Landau levels with both Rashba and Dresselhaus coupling

An electron in the continuum plane has H = ½π² + 0.6(σ_xπ_y − σ_yπ_x) + 0.3(σ_xπ_x − σ_yπ_y) − ½σ_z, with π = p + (−y, x) for a field B = 2, Pauli matrices σ and ħ = m = e = 1. With n the Landau index, the parity (−1)ⁿσ_z is conserved. Enclose E, the third Landau level of parity +1.

Bounds, including intermediate ones, are rounded outwards (lower ones down, upper ones up). Relative gaps and percentages come from the printed numbers.

The state (n, σ_z) has energy 2(n + ½) − ½σ_z. The Rashba term joins (n, ↑) to (n + 1, ↓), with the squared element 2·2·0.6²(n + 1) = 1.44(n + 1). The Dresselhaus term joins (n, ↓) to (n + 1, ↑), with 0.36(n + 1). The sector is a chain with energies aᵢ and bonds bᵢ from i to i + 1:
i | n, spin | aᵢ | bᵢ²
0 | 0, ↑ | 0.5 | 1.44
1 | 1, ↓ | 3.5 | 0.72
2 | 2, ↑ | 4.5 | 4.32
3 | 3, ↓ | 7.5 | 1.44
4 | 4, ↑ | 8.5 | 7.2
5 | 5, ↓ | 11.5 | 2.16
6 | 6, ↑ | 12.5 | 10.08
7 | 7, ↓ | 15.5 | 2.88
8 | 8, ↑ | 16.5 | 12.96
9 | 9, ↓ | 19.5 | 3.6

Cutting the chain gives upper bounds. For lower bounds, Cauchy–Schwarz trades each bond b of the tail for shifts −w and −b²/w of its two sites. If the tail then stays above ε, there are at most as many levels below ε as negative pivots dᵢ = aᵢ − ε − bᵢ²/dᵢ₊₁.

Keep 4 sites, with w alternating between 0.48 and 1.1 from b₃ on. Site 4 becomes 8.5 − 1.1 − 1.44/0.48 ≥ 4.400, and site 5 becomes 11.5 − 0.48 − 7.2/1.1 ≥ 4.474. Every two sites these rise by 2.5 and 1.4. At ε = 4.358:
  d₃ = 3.142 − 0.48 ≈ 2.662
  d₂ = 0.142 − 4.32/2.662 ≈ −1.4808
  d₁ = −0.858 + 0.72/1.4808 ≈ −0.3718
  d₀ = −3.858 + 1.44/0.3718 ≈ 0.015
With two negative pivots, E ≥ 4.358. The plain cut at ε = 4.416 has
  d₃ = 3.084
  d₂ = 0.084 − 4.32/3.084 ≈ −1.3168
  d₁ = −0.916 + 0.72/1.3168 ≈ −0.3692
  d₀ = −3.916 + 1.44/0.3692 ≈ −0.016
With three negative pivots, E ≤ 4.416.

Keep 8 sites, with w alternating between 0.26 and 0.88 from b₇ on. Site 8 becomes 16.5 − 0.88 − 2.88/0.26 ≥ 4.5430769, and site 9 becomes 19.5 − 0.26 − 12.96/0.88 ≥ 4.5127272. Every two sites these rise by 1.2 and 0.73. At ε = 4.3605582:
  d₇ = 11.1394418 − 0.26 ≈ 10.879442
  d₆ = 8.1394418 − 10.08/10.879442 ≈ 7.2129237
  d₅ = 7.1394418 − 2.16/7.2129237 ≈ 6.83997932
  d₄ = 4.1394418 − 7.2/6.83997932 ≈ 3.08680704
  d₃ = 3.1394418 − 1.44/3.08680704 ≈ 2.67294034
  d₂ = 0.1394418 − 4.32/2.67294034 ≈ −1.47675589
  d₁ = −0.8605582 + 0.72/1.47675589 ≈ −0.373003009
  d₀ = −3.8605582 + 1.44/0.373003009 ≈ 0.00000047
With two negative pivots, E ≥ 4.3605582. The plain cut at ε = 4.3605608 has
  d₇ = 11.1394392
  d₆ = 8.1394392 − 10.08/11.139439 ≈ 7.2345462
  d₅ = 7.1394392 − 2.16/7.2345462 ≈ 6.8408718
  d₄ = 4.1394392 − 7.2/6.8408718 ≈ 3.0869418
  d₃ = 3.1394392 − 1.44/3.0869418 ≈ 2.6729581
  d₂ = 0.1394392 − 4.32/2.6729581 ≈ −1.47674775
  d₁ = −0.8605608 + 0.72/1.47674775 ≈ −0.37300292
  d₀ = −3.8605608 + 1.44/0.37300292 ≈ −0.0000012
With three negative pivots, E ≤ 4.3605608.

In exact arithmetic, with gaps relative to the cyclotron energy 2:
sites | first w | lower | upper | relative gap | seconds
3 | 1.7 | 4.34 | 5.08 | 0.37 | 0.04
4 | 0.48 | 4.358 | 4.416 | 0.029 | 0.03
5 | 1.1 | 4.359 | 4.375 | 0.0080 | 0.03
6 | 0.3 | 4.36055 | 4.36135 | 4.0e-4 | 0.04
8 | 0.26 | 4.3605582 | 4.3605608 | 1.3e-6 | 0.04
10 | 0.24 | 4.3605582710 | 4.3605582742 | 1.6e-9 | 0.04

The eigenstate's weights on sites 0 to 7 are about 0.0581, 0.6019, 0.1987, 0.1201, 0.0182, 0.0028, 1.2e-4 and 9.9e-6 (uncertified). They give ⟨σ_z⟩ ≈ −0.450. Second-order perturbation theory from site 2 gives 4.5 + 0.72/1 − 4.32/3 ≈ 3.780, which is below the best lower bound by 29% of 2.

The first three levels of each parity:
parity | level | lower | upper
+1 | 1 | 0.05763 | 0.05764
+1 | 2 | 2.89702 | 2.89703
+1 | 3 | 4.36055 | 4.36056
−1 | 1 | 1.03897 | 1.03898
−1 | 2 | 2.13104 | 2.13105
−1 | 3 | 4.70145 | 4.70146
The ground level has parity +1, and the first gap lies between 0.98133 and 0.98135, against 1 without spin–orbit coupling.